Pairing of 54 active spin-½ atoms in shells of a 2:1 oblate trap: quasi-spin bounds

Above three frozen levels, the model keeps four levels at ε = 0, 1, 2, 3 (in model units), with room for Ω = 6, 9, 12, 16 time-reversed pairs. All 54 spin-½ atoms are paired (seniority 0). With p_j pairs in level j, and S₊ = Σ S_j₊ creating a pair in any state,
H = 2 p₂ + 4 p₃ + 6 p₄ − G S₊S₋, G = 0.08.
Bound the lowest energy E in this sector.

Bounds are rounded outwards (lower ones down, upper ones up), and the terms that go into them to the safe side. Gaps come from the printed numbers, unless stated otherwise.

The levels are quasi-spins 3, 9/2, 6, 8, with S_j₊S_j₋ = p_j(Ω_j − p_j + 1). The Fermi sea p = (6, 9, 12, 0) gives E ≤ 66 − 0.08·(6·1 + 9·1 + 12·1) = 63.84. The total quasi-spin is ≤ 43/2, so its Casimir gives S₊S₋ ≤ 27·17 = 459 and E ≥ 66 − 0.08·459 = 29.28. The state φ that attains 459 fills each level to 27/43, and has energy (27/43)·162 − 36.72 ≤ 65.01.

Schur complement. The state φ draws 27 of 43 places without replacement, so its energy variance is (27·16/42)·[804/43 − (162/43)²] ≤ 46.328. Orthogonal to φ the quasi-spin is ≤ 41/2, so S₊S₋ ≤ 26·16 and H ≥ 66 − 0.08·416 = 32.72. With φ's energy rounded down, the lower root of (65 − E)(32.72 − E) = 46.328 gives E ≥ 31.34.

Pair vibrations (RPA). Close the lowest three levels, with 27 pairs and energy 66. Let b = S_j₋/√Ω_j above and S_j₊/√Ω_j below. Then b†b is at most the number of excitations and [b, b†] ≤ 1, so Bogoliubov's sum of squares for true bosons, if stable, still bounds H from below. Give the bosons the coupling 0.031, and bound the other 0.049 of G by the Casimir. The modes solve
6/z + 9/(z − 2) + 12/(z − 4) + 16/(6 − z) = 1/0.031.
At z = 4.885 the left side is at most 1.2283 + 3.1196 + 13.5594 + 14.3498 < 1/0.031, so this chemical potential is stable, and the roots below that are ≤ 0.16, 2.279 and 4.885. Their shifts from the closed levels give the zero-point energy, so E ≥ 66 − (0.16 − 0) − (2.279 − 2) − (4.885 − 4) − 0.049·459 ≥ 42.18.

Two-level pieces. Write H as a sum of three pieces, each with one step of the spectrum and a share of G, so that E is at least the sum of their minima. With q pairs above level k, a piece is tridiagonal in q, for two quasi-spins that Perron–Frobenius makes maximal.
k | piece | quasi-spins | q | lowest ≥
1 | 2 q − 0.0008 S₊S₋ | 3, 37/2 | 21 to 27 | 41.708
2 | 2 q − 0.0328 S₊S₋ | 15/2, 14 | 12 to 27 | 14.765
3 | 2 q − 0.0464 S₊S₋ | 27/2, 8 | 0 to 16 | −6.263
Piece 1 has diagonal (41.7096, 43.7104, 45.7144, 47.7216, 49.732, 51.7456, 53.7624) and off-diagonal −0.0008·(√2112, √3450, √4032, √3900, √3120, √1782). Shifted by −41.708, its pivots are 0.00160, 1.16, 4.00, 6.01, 8.02, 10.0, 12 > 0.
Summing all three, E ≥ 50.21.

Cauchy–Schwarz. Here the hole ordering S₊S₋ = S₋S₊ + 11 does better. With weights w = 0.09, 0.17, 0.31, 0.43 of sum 1, S₋S₊ ≤ Σ S_j₋S_j₊/w_j, so H ≥ Σ f_j(p_j) − 0.88 with convex f_j:
f₁ = −(0.08/0.09)(p + 1)(6 − p), increments −3.56, −1.78, 0, 1.78, 3.56, 5.33
f₂ = 2 p − (0.08/0.17)(p + 1)(9 − p), increments −1.29, −0.35, 0.59, 1.53, …, 6.24
f₃ = 4 p − (0.08/0.31)(p + 1)(12 − p), increments 1.42, 1.94, 2.45, 2.97, …, 7.10
f₄ = 6 p − (0.08/0.43)(p + 1)(16 − p), increments 3.40, 3.77, 4.14, 4.51, …, 8.98
The 27 smallest increments end at 5.29 (next: 5.33) and give p = (5, 8, 8, 6), so E ≥ −5.334 + 11.764 + 22.709 + 22.976 − 0.88 ≥ 51.23.

The projected BCS state (S₁₊ + 0.67 S₂₊ + 0.38 S₃₊ + 0.19 S₄₊)²⁷|0⟩/27! has a squared norm of about 4.31×10⁻⁹, the t²⁷ coefficient of (1 + t)⁶ (1 + 0.4489 t)⁹ (1 + 0.1444 t)¹² (1 + 0.0361 t)¹⁶. It has ⟨p⟩ ≈ 5.63, 7.84, 8.15, 5.38 and, from unrounded values, Σ 2ε_j⟨p_j⟩ ≤ 80.5599 and ⟨S₊S₋⟩ ≥ 339.8871, so E ≤ 80.5599 − 0.08·339.8871 ≤ 53.369. Barta's least and greatest local energies Hψ/ψ for a converged ψ > 0 (645 components, 20 ms) give 53.357 ≤ E ≤ 53.358, with ⟨p⟩ ≈ 5.62, 7.83, 8.17, 5.38. That upper bound is a gain of 10.482 on the sea, of which this projected state misses 0.10%.

The column G = 0.08 gives the gap from each lower bound above to 53.358, as a share of that gain. The other two use their own gains, and retuned, unrounded bounds.
method | G = 0.02 | G = 0.08 | G = 0.32 | time
Casimir | 9738% | 230% | 31% | <1 ms
Schur | 10219% | 210% | 19% | <1 ms
bosons | 4.4% | 107% | 18% | 50 ms
two-level pieces | 86% | 30% | 1.5% | 50 ms
Cauchy–Schwarz | 0.87% | 20% | 13% | 60 ms